Ground-state energy of soft matter on a line with the flat-topped repulsion exp(−(r/3.15)⁵)

Identical classical particles lie on a line at mean density 1, with the pair energy v(r) = exp(−(r/3.15)⁵). They may coincide. Bound e₀, the infimum of the energy per particle e over all periodic configurations, with any cell and any number of particles in it.

Bounds are rounded outwards (lower ones down, upper ones up). Unless stated otherwise, gaps come from the printed bounds.

Poisson summation gives, for any smooth and rapidly falling radial h,
e = [ĥ(0) − h(0)]/2 + ½ Σ n (v − h)(r) + ½ Σ m ĥ(k),
where n is the mean number of partners at distance r, m ≥ 0 is the Bragg intensity at |k| > 0 (1 for each reciprocal vector of a lattice), and transforms use exp(−2πik·x). The first term is Cohn and Kumar's bound if h ≤ v and ĥ ≥ 0. Numerically v̂(0) = 5.784, and v̂ dips to −0.77 at k = 0.24, so h = v isn't allowed. The evenly spaced crystal has its first Bragg shell at 1.000, and putting that at the dip would take (1.000/0.24) = 4.2 particles per site.

The best trial crystal from a wider scan, and four of its rivals, with each pair on a site costing v(0) = 1. Both v and e use the unrounded r, and e covers all shells, with the tail bounded.
crystal | per site | first three r (n) on other sites | v(r) | e, at most
evenly spaced | 4 | 4 (8), 8 (8), 12 (8) | 0.0368, <10⁻¹², <10⁻¹² | 1.64728
evenly spaced | 5 | 5 (10), 10 (10), 15 (10) | 4.21×10⁻⁵, <10⁻¹², <10⁻¹² | 2.001
evenly spaced | 3 | 3 (6), 6 (6), 9 (6) | 0.457, 1.3×10⁻¹¹, <10⁻¹² | 2.371
evenly spaced | 2 | 2 (4), 4 (4), 6 (4) | 0.902, 0.0368, 1.3×10⁻¹¹ | 2.378
evenly spaced | 1 | 1 (2), 2 (2), 3 (2) | 0.997, 0.902, 0.457 | 2.393

A certificate of degree 3. With x = 0.06πr² and y = πk²/0.06, the transform takes x, x², x³ times e⁻ˣ to 0.5 − y, 0.75 − 3y + y², 1.875 − 11.25y + 7.5y² − y³ times 0.06^(−1/2) e⁻ʸ. So
h = (0.9999 + 0.1425x + 0.1933x² − 0.08909x³) e⁻ˣ has
ĥ = 0.06^(−1/2) (1.04908125 + 0.2798625y − 0.474875y² + 0.08909y³) e⁻ʸ.
Interval arithmetic proves h ≤ v and ĥ ≥ 0. It's nearly tight at r = 0 (v = 1.000, h = 0.9999), r = 4.05 (v = 0.02980, h = 0.02976) and k = 0.25 (ĥ = 0.00025). With ĥ(0) = 4.28286 it gives e₀ ≥ 1.6414.

Higher degrees, verified in the same way, with the best of five widths. Gaps are relative to the correlation energy, 1.245, by which the upper bound undercuts the 2.892 of uncorrelated particles. The shells (uncertified) are the first with a weight over 0.001 in the relaxed optimum, the cheapest n, m ≥ 0 that obey Poisson's formula to that degree. No configuration need have them.
degree | x/πr² | r (n) | k (m) | lower bound | gap | seconds (for that width)
3 | 0.06 | 0 (3.04), 4.047 (8.16) | 0.248 (2.02) | 1.64191 | 0.43% | 0.03
7 | 0.06 | 0 (3.05), 4.046 (8.09), 8.092 (8.09) | 0.247 (2), 0.494 (2) | 1.64566 | 0.13% | 0.06
15 | 0.15 | 0 (3.05), 4.046 (8.09), 8.092 (8.09) | 0.247 (2), 0.494 (2) | 1.64566 | 0.13% | 0.1
Degrees 27 and 41 gave no better verified bound. So 1.64566 ≤ e₀ ≤ 1.64728.

The gap, from unrounded values, shell by shell in the best trial state:
shell | n or m | share of gap
r = 0 | 3 | under 0.1%
r = 4 | 8 | 55.4%
r = 8 | 8 | under 0.1%
k = 0.25 | 2 | 31.9%
k = 0.5 | 2 | 11.8%
k = 0.75 | 2 | 0.9%
Farther shells supply under 0.1%.

The last h also proves e₀ ≥ 2.14566ρ − 0.5 at every density ρ. If no two particles are closer than r₀, h ≤ v is only needed beyond it, and degree 41 gives e ≥ 1.64727 for r₀ = 0.05 and e ≥ 1.65210 for r₀ = 0.1. So no configuration that keeps all particles 0.1 apart can reach e₀.